Cutting a C₁₄H₁₄ non-Kekulé diradical with one hexagon into fragments: lower bounds in the Hubbard model

The molecule is C₁₄H₁₄, with the SMILES [CH2]C([CH2])=CC1=CC(=C)C=C(C=C)C1=C. Its 14 carbons, numbered in that order, have one π orbital each, and the 14 bonds are 1–2–3, 4–5–6–7–8, 9–10–11–12, 13–14, 2–4, 5–13, 7–9 and 10–13. The Hamiltonian is H = −t Σ hᵢⱼ + U Σ nᵢ↑nᵢ↓, where hᵢⱼ = Σσ (c†ᵢσ cⱼσ + h.c.) hops along a bond. Here t = 1 and U = 12, so energies are in units of t.

We bound E₀, the lowest energy of this finite lattice model with 14 π electrons, using interacting pieces of at most six atoms.

Bounds are rounded outwards (lower ones down, upper ones up). Gaps and percentages come from the printed numbers.

From above, the best determinant found, with Sᶻ = 1, gives −2.311 and a matrix-product state of bond dimension 200 gives E₀ ≤ −3.031, with a hopping energy of −5.91. For a lower bound, put xᵢ = nᵢ − 1 and qᵢ = xᵢ²/2. Since Σxᵢ = 0, the on-site terms equal 12Σqᵢ. If H is cut into pieces, E₀ is at least the sum of their lowest eigenvalues, each taken over all electron numbers N and spins S (Anderson's bound).

Start with the bonds. Each term is shared equally among those of the 14 pieces that contain it. Like pieces share a row.

piece | how many | N, S | energy ≥
−h₁₂ + 12q₁ + 4q₂ | 4 | 2, 0 | −0.47214
−h₂₄ + 4q₂ + 6q₄ | 7 | 2, 0 | −0.70157
−h₅,₁₃ + 4(q₅ + q₁₃) | 2 | 2, 0 | −0.82843
−h₁₁,₁₂ + 6q₁₁ + 12q₁₂ | 1 | 2, 0 | −0.42443

So E₀ ≥ −4×0.47214 − 7×0.70157 − 2×0.82843 − 0.42443 = −8.88084. The pieces' ground states disagree: ⟨q₁₃⟩ is 0.026 in {13, 14} but 0.073 in {10, 13} (the symmetry-averaged trial state has 0.024). Moving a little of a term to the piece where it contributes the higher energy raises the sum.

The next table tunes the shares, then adds a free-electron piece that spans the whole graph (its minimum is −Σ|one-electron levels|), and then lets overlapping pieces trade terms Sᵢ·Sⱼ, xᵢxⱼ and longer hops that cancel in the sum. A piece that lies inside a larger one is dropped. A linking piece is a bond that those rings miss, with its neighbours if that makes at most six.

pieces | how many | atoms in each | equal | tuned | free piece | trades | gap/hopping energy | seconds
bonds | 14 | 2 | −8.881 | −8.479 | −8.479 | −8.479 | 92% | 0.5
stars (an atom and its neighbours) | 9 | 3–4 | −4.658 | −3.489 | −3.489 | −3.416 | 6.5% | 1.7
connected triples | 19 | 3 | −5.380 | −4.441 | −4.441 | −4.353 | 22% | 3.5
hexagons with linking pieces | 6 | 4–6 | −4.252 | −3.335 | −3.335 | −3.249 | 3.7% | 7.3
connected sets of four | 27 | 4 | −5.141 | −3.473 | −3.473 | −3.327 | 5.0% | 19
bonds with all their neighbours | 9 | 5–6 | −4.434 | −3.238 | −3.238 | −3.173 | 2.4% | 16

For the bonds with all their neighbours, the three steps remove 85%, 0% and 5% of the equal shares' gap.

Here is a whole certificate on the bonds with all their neighbours, with the shares from the column “tuned” rounded. A piece's slack is its mean in the trial state less its bound.

piece | copies | N, S | energy ≥ | slack
−(h₁₂ + h₂₃) − 0.99h₂₄ − 0.4h₄₅ + 12(q₁ + q₂ + q₃) + 10.41q₄ − 0.13q₅ | 1 | 4, 1 or 6, 1 | −0.756 | 0.028
−0.01h₂₄ − 0.04h₄₅ − 0.03h₅₆ − 0.02h₅,₁₃ + 0.35q₄ + 0.62q₅ + 0.07q₆ + 0.01q₁₃ | 1 | 5, 1/2 | −0.022 | 0.004
−0.31h₄₅ − 0.49h₅₆ − 0.24h₅,₁₃ − 0.18h₆₇ + 0.76q₄ + 6.06q₅ + 5.11q₆ − 0.04q₇ + 0.14q₁₃ | 1 | 5, 1/2 | −0.286 | 0.039
−0.25(h₄₅ + h₅₆) − 0.51h₅,₁₃ − 0.28h₁₀,₁₃ − 0.54h₁₃,₁₄ + 0.48q₄ + 5.55q₅ + 0.42q₆ − 0.04q₁₀ + 6.49q₁₃ + 6.29q₁₄ | 1 | 6, 0 | −0.421 | 0.031
−0.23h₅₆ − 0.48h₆₇ − 0.43h₇₈ − 0.25h₇₉ − 0.07q₅ + 6.01q₆ + 5.09q₇ + 5.38q₈ + 0.22q₉ | 1 | 5, 1/2 | −0.321 | 0.023
−0.23h₅,₁₃ − 0.16h₉,₁₀ − 0.12h₁₀,₁₁ − 0.39h₁₀,₁₃ − 0.46h₁₃,₁₄ − 0.03q₅ + 0.29q₉ + 3.56q₁₀ + 0.09q₁₁ + 5.35q₁₃ + 5.71q₁₄ | 1 | 6, 0 | −0.309 | 0.021
−0.34h₆₇ − 0.57h₇₈ − 0.7h₇₉ − 0.38h₉,₁₀ + 0.39q₆ + 6.96q₇ + 6.62q₈ + 9.26q₉ − 0.12q₁₀ | 1 | 5, 1/2 | −0.469 | 0.029
−0.05h₇₉ − 0.1h₉,₁₀ − 0.04(h₁₀,₁₁ + h₁₀,₁₃) − 0.01q₇ + 1.29q₉ + 1.1q₁₀ + 0.06q₁₁ + 0.04q₁₃ | 1 | 5, 1/2 | −0.052 | 0.008
−0.36h₉,₁₀ − 0.84h₁₀,₁₁ − 0.29h₁₀,₁₃ − h₁₁,₁₂ + 0.94q₉ + 7.5q₁₀ + 11.85q₁₁ + 12q₁₂ − 0.03q₁₃ | 1 | 5, 1/2 | −0.608 | 0.029

So E₀ ≥ −0.756 − 0.022 − 0.286 − 0.421 − 0.321 − 0.309 − 0.469 − 0.052 − 0.608 = −3.244. The slacks add up to 0.212, which is this certificate's gap up to rounding, and 18% of that lies in the piece on {4, 5, 6, 7, 13}. The best entry in the table of all the cuts gives −3.173 ≤ E₀ ≤ −3.031.